The spin of four strongly repelling electrons on a seven-site cluster with 11 bonds

The seven sites have one orbital each, and the 11 bonds are 1–2–3–4–5–6, 1–4, 1–6, 2–4, 2–5, 3–6 and 3–7. The Hamiltonian is H = −t Σ hᵢⱼ + U Σ nᵢ↑nᵢ↓, where hᵢⱼ = Σσ (c†ᵢσ cⱼσ + h.c.) hops along a bond. Here t = −1, so energies are in units of |t|.

This finite Hubbard model holds four electrons, and E(S) is its lowest energy with total spin S. Which spin does the ground state have at large U, and from which U on can that be proved?

Each U that suffices for the proof is rounded up, as are bounds marked ≤. Ratios come from the printed numbers.

The one-electron levels are −2.7895, −1, −0.7907, 0, 0.3210, 0.8219 and 3.4373. The fully polarized state fills the lowest four, for an energy of −4.5802 at any U. Let T be the hopping, P project on states with no doubly occupied site, and Q = 1 − P. At U = ∞ only PTP is left.

S | multiplets in P | in Q | lowest of T | lowest of PTP
0 | 70 | 126 | −7.5790 | −5.2939
1 | 105 | 105 | −7.3697 | −5.3680
2 | 35 | 0 | −4.5802 | −4.5802

The triplet wins at U = ∞, and since that state feels no repulsion, its energy E* ≈ −5.3680 is an upper bound at every U. For another spin, let γ be the height of PTP above E*, and κ the depth of T below E*, so that Q(H − E*)Q ≥ U − κ. With B = QTP, the Schur complement shows that this spin lies above E* once U > κ + ‖B(PTP − E*)⁻¹B†‖, and more crudely once U > κ + ‖B‖²/γ. For S = 0 the crude value is about 2.2110 + 20.38/0.0741. Keeping all of QHQ gives the exact U at which the spin passes E*. Each value is rounded up and verified (0.03 s in all), and covers every larger U. S = 2 has no states in Q, and stays above E*.

S | κ | γ | ‖B‖² | U that suffices: crude | with the resolvent | with all of QHQ
0 | 2.2110 | 0.0741 | 20.38 | 278 | 108 | 102

So the ground state is a triplet for every U ≥ 102. The crude test asks for 2.7 times that, and the resolvent for 1.06 times. The triplet's own energy is lower at finite U, and an upper bound found at one U holds for all smaller U. Using it in place of E* extends the proof a step at a time.

from U | E(1) ≤ | first other spin to reach it | proved down to U
102 | −5.4322 | 0 | 53.4
53.4 | −5.4887 | 0 | 37.3
37.3 | −5.5382 | 0 | 29.2
29.2 | −5.5824 | 0 | 24.4
24.4 | −5.6212 | 0 | 21.2
21.2 | −5.6559 | 0 | 18.9
18.9 | −5.6873 | 0 | 17.2
17.2 | −5.7152 | 0 | 15.9

Together these prove S = 1 for all U ≥ 15.9, where we stop. Uncertified values of E(S) − E*, for the spins that depend on U, are:

U | S = 0 | S = 1
5 | −0.903 | −0.898
10 | −0.537 | −0.549
20 | −0.270 | −0.304
50 | −0.073 | −0.129
100 | −0.001 | −0.066
200 | 0.036 | −0.033
500 | 0.059 | −0.013

Other electron numbers N < 7 go the same way. Near ties at U = ∞ are left undecided.

N | E* | other S | κ | γ | ‖B‖² | U with the resolvent | with all of QHQ
2 | −4.6203 (S = 0) | 1 | −0.8308 | 0.8308 | 0.00 | 0 | 0
3 | −5.0683 (S = 1/2) | 3/2 | −0.4881 | 0.4881 | 0.00 | 0 | 0
5 | −4.5922 (S = 3/2) | 1/2 | 3.7775 | 0.0300 | 21.91 | 223 | 217
5 | the same | 5/2 | −0.3330 | 0.3330 | 0.00 | 0 | 0
6 | −3.437 (S = 2 or 3, within 0.01) | – | – | – | – | – | –